Closed-walk bounds for the Γ-matrix Kitaev model on a five-coordinated tetragonal net, K = (1, 1, 1)

Spins 3/2, each with five anticommuting Hermitian matrices Γ that square to 1, sit on an infinite five-coordinated tetragonal net. Its 3D cell has eight sites (A1 to A8), and A8(1,0,1) is A8 shifted by (1,0,1) cells. Each cell's 20 bonds form three symmetry classes:
class 1, K₁ = 1: A1–A2, A3–A4, A5–A6, A7–A8(1,0,1) (making dimers)
class 2, K₂ = 1: A1–A5, A1–A5(−1,0,0), A2–A3, A2–A3(0,1,0), A4–A8, A4–A8(1,0,0), A6–A7, A6–A7(0,1,0) (making chains)
class 3, K₃ = 1: A1–A2(−1,0,0), A1–A2(0,1,0), A3–A4(−1,0,0), A3–A4(0,−1,0), A5–A6(−1,0,0), A5–A6(0,−1,0), A7–A8(0,0,1), A7–A8(1,1,1) (making chains)
A site uses a different Γ for each of its bonds in H = Σ K ΓᵢΓⱼ. Bound the ground-state energy per site, e, without assuming a flux sector.

Bounds are rounded outwards (lower ones down, upper ones up), and any percentage after “over” down. Gaps come from the printed bounds.

Kitaev's mapping turns H into free Majorana fermions with conserved bond signs uᵢⱼ = −uⱼᵢ = ±1. For the best signs, e = −⟨|ε|⟩/2, averaged over the eigenvalues ε of Mᵢⱼ = iKuᵢⱼ. Row sums show |ε| ≤ 5. The moments μₙ = ⟨εⁿ⟩ count closed walks, and odd loops cancel against their reverses. Let w₁, w₂, w₃, w₄, w₅, w₆, w₇ be the mean product of iu around these loops, from −1 (π flux) to 1:
w₁: A1–A2–A1(1,0,0)–A5, eight squares a cell
w₂: A1–A2–A3–A4(−1,0,0)–A3(−1,0,0)–A2(−1,0,0), eight hexagons a cell
w₃: A1–A2–A3–A4(−1,0,0)–A3(−1,1,0)–A2(−1,0,0), eight hexagons a cell
w₄: A1–A2–A1(1,0,0)–A5(1,0,0)–A6–A5, eight hexagons a cell
w₅: A1–A5–A6(0,−1,0)–A5(0,−1,0)–A6(−1,−1,0)–A5(−1,0,0), eight hexagons a cell
w₆: A1–A2–A1(1,0,0)–A2(1,1,0)–A1(1,1,0)–A2(0,1,0), four hexagons a cell
w₇: A2–A3–A4(−1,0,0)–A8–A4–A3(0,1,0), four hexagons a cell
With ΣK² = 5 at A1,
  μ₂ = 5
  μ₄ = 45 + 8w₁
  μ₆ = 485 + 192w₁ + 12w₂ + 12w₃ + 12w₄ + 12w₅ + 6w₆ + 6w₇
  μ₈ = 5733 + 3584w₁ + 384w₂ + 384w₃ + 400w₄ + 384w₅ + 192w₆ + 200w₇ + 696v
where −1 ≤ v ≤ 1 averages the 324 further loops a cell that 8 steps can trace.

Cauchy–Schwarz gives e ≥ −√μ₂/2 ≥ −1.1181. An even polynomial that touches t = |ε| from above at 2 and 3 uses more:
  1116 + 583t² − 32t⁴ + t⁶ − 1500t = (t − 2)²(t − 3)²(31 + 10t + t²) ≥ 0.
Averaging gives 1500⟨|ε|⟩ ≤ 3076 − 64w₁ + 12w₂ + 12w₃ + 12w₄ + 12w₅ + 6w₆ + 6w₇, which is at most 3200, at w₁ = −1, w₂ = 1, w₃ = 1, w₄ = 1, w₅ = 1, w₆ = 1 and w₇ = 1. So e ≥ −16/15 > −1.0667.

For a trial sector, take u = 1 along each bond as listed, but −1 on A1–A2, A3–A4, A1–A5(−1,0,0), A6–A7(0,1,0), A3–A4(0,−1,0), A7–A8(0,0,1), A4(0,1,0)–A8(0,1,0), A6(0,1,0)–A7(0,2,0), A1(0,1,0)–A2(0,2,0) and A5(0,1,0)–A6(−1,1,0), repeated by (1,1,0), (1,−1,0) and (0,0,1). Then w₁ = −1, w₂ = 0, w₃ = 0, w₄ = 1, w₅ = 1, w₆ = −1 and w₇ = 1, and this sector has μ₄ = 37 and μ₆ = 317. Hölder's inequality gives e ≤ −√(μ₂³/μ₄)/2 ≤ −0.9190, and polynomials under |ε| of degree 8 and 32 give −0.9968 and −1.0319. An uncertified band sum is −1.0328.

Any even polynomial above |ε| on [0, 5] bounds e from below once every loop is given its worst flux. A linear program picks one of each degree, and Sturm's theorem checks it. The last two columns describe the uncertified optimum, and like the gap they use the loop relations.
degree | loop types | e ≥ | with loop relations | relative gap to −1.0319 | touches at t | w₁, w₂, w₃, w₄
2 | 0 | −1.1181 | −1.1181 | 8.4% | 2.2 | –
4 | 1 | −1.0911 | −1.0911 | 5.7% | 2.1, 5.0 | −1
6 | 7 | −1.0641 | −1.0470 | 1.5% | 1.4, 3.0 | −1, 0, 0, 1
8 | 48 | −1.0641 | −1.0445 | 1.2% | 1.4, 3.0, 5.0 | −1, 0, 0, 1
10 | 381 | −1.0641 | −1.0386 | 0.65% | 1.2, 2.7, 3.5 | −0.97, 0.01, 0.01, 1
Loops of types 1 and 2 merge into one of type 3, whose sign is their product. That relation requires −w₁ + w₂ + w₃ ≤ 1. Without the relations, the optimum at degree 6 has w₁ = −1, w₂ = 1 and w₃ = 1, which makes the left side 3.

The best lower bound is the table's entry for degree 10 with loop relations, from a separate polynomial that isn't printed. So −1.0386 ≤ e ≤ −1.0319. At degree 10 with the loop relations, w₁ ≥ −0.52 would force e ≥ −1.0317, so over 76% of those squares have π flux; and w₂ ≥ 0.72 would force e ≥ −1.0318, so over 14% of those hexagons have π flux; and w₂ ≤ −0.38 would force e ≥ −1.0317, so over 31% of those hexagons have zero flux; and w₃ ≥ 0.49 would force e ≥ −1.0317, so over 25% of those hexagons have π flux; and w₃ ≤ −0.68 would force e ≥ −1.0318, so over 16% of those hexagons have zero flux. The 0.0067 between the bounds is too wide for this energy argument to fix the sign of w₂ or w₃. Only w₁, w₂ and w₃ were tested in this way.